Stability against breakup of charges (+1, −1, −1, −1, +2) of masses (3, 1.5, 1.5, 1.5, 1)

Five point charges move in continuous three-dimensional space, with H = Σ pᵢ²/2mᵢ + Σᵢ<ⱼ qᵢqⱼ/rᵢⱼ and ħ = 1. Particles 1 to 5 have charges +1, −1, −1, −1, +2 and masses 3, 1.5, 1.5, 1.5, 1. E is the bottom of the spectrum, at zero total momentum. No exclusion principle is imposed, as if identical particles were bosons or all had different internal states. Labels such as 12 name groups of particles. Is there a bound state, and by how much?

All bounds are rounded outwards (lower ones down, upper ones up), with T and the required −V rounded up. Percentages come from the printed numbers and, except the first trial function's, are rounded down.

By the HVZ theorem the continuum starts at the lowest breakup into two fragments. A trial energy proves binding only against lower bounds on those. A fragment with no attraction counts as 0, and a pair with attraction −g/r and ν = 1/mᵢ + 1/mⱼ has −g²/(2ν). Triples are bounded below by a verified local energy (Barta) or by their pairs, and quadruples by a splitting into triples. Upper bounds come from Gaussians or from their own breakups. Rounded outwards:
12, 13, 14: g = 1, ν = 1, energy −0.5
25, 35, 45: g = 2, ν = 5/3, energy −1.2
123, 124, 134: [−0.52553, −0.52255], at least 4.5% below its pair 12
125, 135, 145: [−1.20212, −1.20000], not shown to be below its pair 25
235, 245, 345: [−1.79328, −1.79054], at least 49% below its pair 25
1234: [−0.75139, −0.52255]
1235, 1245, 1345: [−1.98818, −1.83032]
2345: [−1.99327, −1.87470]

The breakups, up to symmetry, are:
fragments | their charges | energy
235 + 14 | 0, 0 | [−2.29328, −2.29054]
2345 + 1 | −1, +1 | [−1.99327, −1.87470]
1235 + 4 | +1, −1 | [−1.98818, −1.83032]
123 + 45 | −1, +1 | [−1.72553, −1.72255]
125 + 34 | +2, −2 | [−1.20212, −1.20000]
1234 + 5 | −2, +2 | [−0.75139, −0.52255]
234 + 15 | −3, +3 | 0
The lowest is 235 + 14.

A first trial function is exp(−Σ aᵢⱼrᵢⱼ²), with a₁₂ = a₁₃ = a₁₄ = 0.090, a₂₅ = a₃₅ = a₄₅ = 0.17 and the rest zero. Its kinetic energy is (3/2)Σaν ≈ (3/2)(3 × 0.090 × 1 + 3 × 0.17 × 5/3) ≈ 1.680. Each ⟨1/r⟩ is √(8/(πΩ)), where Ω is the pair's resistance in a network of conductances aᵢⱼ: Ω₁₂ = Ω₁₃ = Ω₁₄ = 6.268, Ω₁₅ = 5.664, Ω₂₃ = Ω₂₄ = Ω₃₄ = 7.692, Ω₂₅ = Ω₃₅ = Ω₄₅ = 4.525. The potential energy is −3 × 0.6374 + 2 × 0.6705 + 3 × 0.5754 − 6 × 0.7502 ≈ −3.346. The total, about −1.666, is 27% short of −2.29328.

Sums of such Gaussians, symmetrized and with every aᵢⱼ locally optimized as a random search adds terms, under a growing cap on their widths, give in ball arithmetic the upper bounds U. Margins are relative, and rounded down.
Gaussians | U | margin below −2.29328 | below −2.29054 (no proof) | seconds
1 | −2.066 | −9.92% | −9.81% | 0.02
4 | −2.322 | 1.25% | 1.37% | 0.1
12 | −2.403 | 4.78% | 4.90% | 0.6
35 | −2.42043 | 5.54% | 5.67% | 1.9
100 | −2.42370 | 5.68% | 5.81% | 6.3
300 | −2.42411 | 5.70% | 5.83% | 38

U first passes −2.29328 with four Gaussians. The system is bound, by at least 0.130. A separate splitting of H into triples gives E ≥ −3.0389, so the binding energy is at most 0.749.

In the last trial state (⟨1/r⟩ is rounded so as to raise the energy, and ⟨r⟩ is uncertified):
pairs | qᵢqⱼ | ⟨1/r⟩ | ⟨r⟩ | ⟨r⟩ of the pair alone
12, 13, 14 | −1 | 0.73178 | 2.01 | 1.50
15 | +2 | 0.54971 | 2.27 | –
23, 24, 34 | +1 | 0.58675 | 2.23 | –
25, 35, 45 | −2 | 0.91875 | 1.71 | 1.25
Its potential energy is thus V ≤ −4.8481, and its kinetic energy is found to be T ≤ 0.57797/m₁ + 0.59716/m₂ + 0.59716/m₃ + 0.59716/m₄ + 1.0372/m₅. For other masses the same state, best dilated, gives E ≤ −V²/(4T). That proves binding if it's below each breakup whose fragments don't have opposite charges, since a 1/r tail binds any that do. For a fragment of three or more, lighter particles keep the lower bound, and ones f times as heavy at worst multiply it by f. For example:
change | T | E ≤ | those breakups ≥ | verdict
m₁ × 0.8 | 2.4724 | −2.3766 | −2.2549 (12 + 345) | bound
m₁ × 1.25 | 2.3857 | −2.4630 | −2.3290 (12 + 345) | bound
m₂ × 0.8 | 2.5238 | −2.3282 | −2.2933 (13 + 245) | bound
m₂ × 1.25 | 2.3446 | −2.5061 | −2.7416 (13 + 245) | undecided
m₅ × 0.8 | 2.6835 | −2.1896 | −2.2933 (12 + 345) | undecided
m₅ × 1.25 | 2.2168 | −2.6506 | −2.7416 (12 + 345) | undecided
m₂, m₃ and m₄ × 0.8 | 2.7228 | −2.1580 | −2.2219 (12 + 345) | undecided
m₂, m₃ and m₄ × 1.25 | 2.1854 | −2.6887 | −2.8186 (12 + 345) | undecided
At the original masses it's enough that −V ≥ 4.7157 > √(4 × 2.4242 × 2.29328). The repulsions add up to at most 2.860 and can only raise thresholds, so they could all be 4.6% stronger.